Stability against breakup of charges (+3, +4, −3, −3) of masses (2, 1.5, 1.5, 1)

Four point charges move in continuous three-dimensional space, with H = Σ pᵢ²/2mᵢ + Σᵢ<ⱼ qᵢqⱼ/rᵢⱼ and ħ = 1. Particles 1 to 4 have charges +3, +4, −3, −3 and masses 2, 1.5, 1.5, 1. E is the bottom of the spectrum, at zero total momentum. Labels such as 13 name groups of particles. Is there a bound state, and by how much?

All bounds are rounded outwards (lower ones down, upper ones up), with T and the required −V rounded up. Percentages come from the printed numbers and, except the first trial function's, are rounded down.

By the HVZ theorem the continuum starts at the lowest breakup into two fragments. A trial energy proves binding only against lower bounds on those. A fragment with no attraction counts as 0, and a pair with attraction −g/r and ν = 1/mᵢ + 1/mⱼ has −g²/(2ν). Triples are bounded below by a verified local energy (Barta) or by their pairs. Upper bounds come from Gaussians or from their own breakups. Rounded outwards:
13: g = 9, ν = 7/6, energy [−34.715, −34.714]
14: g = 9, ν = 1.5, energy −27
23: g = 12, ν = 4/3, energy −54
24: g = 12, ν = 5/3, energy −43.2
123: [−54.116, −54.000], not shown to be below its pair 23
124: [−43.262, −43.200], not shown to be below its pair 24
134: [−34.773, −34.714], not shown to be below its pair 13
234: [−61.026, −60.850], at least 12% below its pair 23

The breakups are:
fragments | their charges | energy
14 + 23 | 0, +1 | −81
13 + 24 | 0, +1 | [−77.915, −77.914]
234 + 1 | −2, +3 | [−61.026, −60.850]
123 + 4 | +4, −3 | [−54.116, −54.000]
124 + 3 | +4, −3 | [−43.262, −43.200]
134 + 2 | −3, +4 | [−34.773, −34.714]
12 + 34 | +7, −6 | 0
The lowest is 14 + 23.

A first trial function is exp(−Σ aᵢⱼrᵢⱼ²), with a₁₃ = 0.11, a₁₄ = 10, a₂₃ = 23, a₂₄ = 0.099 and the rest zero. Its kinetic energy is (3/2)Σaν ≈ (3/2)(0.11 × 7/6 + 10 × 1.5 + 23 × 4/3 + 0.099 × 5/3) ≈ 68.9. Each ⟨1/r⟩ is √(8/(πΩ)), where Ω is the pair's resistance in a network of conductances aᵢⱼ: Ω₁₂ = 4.819, Ω₁₃ = 4.817, Ω₁₄ = 0.09948, Ω₂₃ = 0.04338, Ω₂₄ = 4.824, Ω₃₄ = 4.822. The potential energy is 12 × 0.7269 − 9 × 0.7271 − 9 × 5.059 − 12 × 7.662 − 12 × 0.7266 + 9 × 0.7267 ≈ −137.5. The total, about −68.6, is 15% short of −81.000.

Sums of such Gaussians, with every aᵢⱼ locally optimized as a random search adds terms, under a growing cap on their widths, give in ball arithmetic the upper bounds U. Margins are relative, and rounded down.
Gaussians | U | margin below −81.000 | seconds
1 | −68.6 | −15.4% | 0.04
3 | −78.4 | −3.21% | 0.1
8 | −80.7 | −0.371% | 0.4
20 | −80.977 | −0.0284% | 0.9
60 | −82.555 | 1.91% | 1.9
200 | −82.704 | 2.10% | 8.0

U first passes −81.000 with 60 Gaussians. The system is bound, by at least 1.70. A separate splitting of H into triples gives E ≥ −91.90, so the binding energy is at most 10.9.

In the last trial state (⟨1/r⟩ is rounded so as to raise the energy, and ⟨r⟩ is uncertified):
pairs | qᵢqⱼ | ⟨1/r⟩ | ⟨r⟩ | ⟨r⟩ of the pair alone
12 | +12 | 3.1257 | 0.421 | –
13 | −9 | 4.6165 | 0.364 | 0.194
14 | −9 | 5.0649 | 0.299 | 0.250
23 | −12 | 7.3798 | 0.223 | 0.167
24 | −12 | 4.7700 | 0.356 | 0.208
34 | +9 | 3.3350 | 0.412 | –
Its potential energy is thus V ≤ −165.40, and its kinetic energy is found to be T ≤ 21.497/m₁ + 38.034/m₂ + 37.281/m₃ + 21.747/m₄. For other masses the same state, best dilated, gives E ≤ −V²/(4T). That proves binding if it's below each breakup whose fragments don't have opposite charges, since a 1/r tail binds any that do. For example:
change | T | E ≤ | those breakups ≥ | verdict
m₁ × 0.8 | 85.393 | −80.09 | −78.93 (14 + 23) | bound
m₁ × 1.25 | 80.556 | −84.90 | −82.93 (14 + 23) | bound
m₂ × 0.8 | 89.045 | −76.80 | −75.00 (14 + 23) | bound
m₂ × 1.25 | 77.635 | −88.09 | −87.00 (14 + 23) | bound
m₃ × 0.8 | 88.919 | −76.91 | −75.00 (14 + 23) | bound
m₃ × 1.25 | 77.735 | −87.98 | −87.00 (14 + 23) | bound
m₄ × 0.8 | 88.143 | −77.59 | −77.15 (14 + 23) | bound
m₄ × 1.25 | 78.357 | −87.28 | −85.16 (14 + 23) | bound
At the original masses it's enough that −V ≥ 163.70 > √(4 × 82.706 × 81.000). The repulsions add up to at most 67.53 and can only raise thresholds, so they could all be 2.5% stronger.

Suppose that only one level of the trial state's symmetry lay below ρ = −81.000, which isn't proved. With the state's variance of 325 and ρ − U ≥ 1.70, Temple's inequality would give E ≥ −82.7044 − 325/1.70 ≥ −274, no better than −91.90. A further calculation, which weights the residual by the inverse kinetic energy (Lehmann and Goerisch), would give −83.270. Without the hypothesis, this shows only that some level lies between that value and ρ.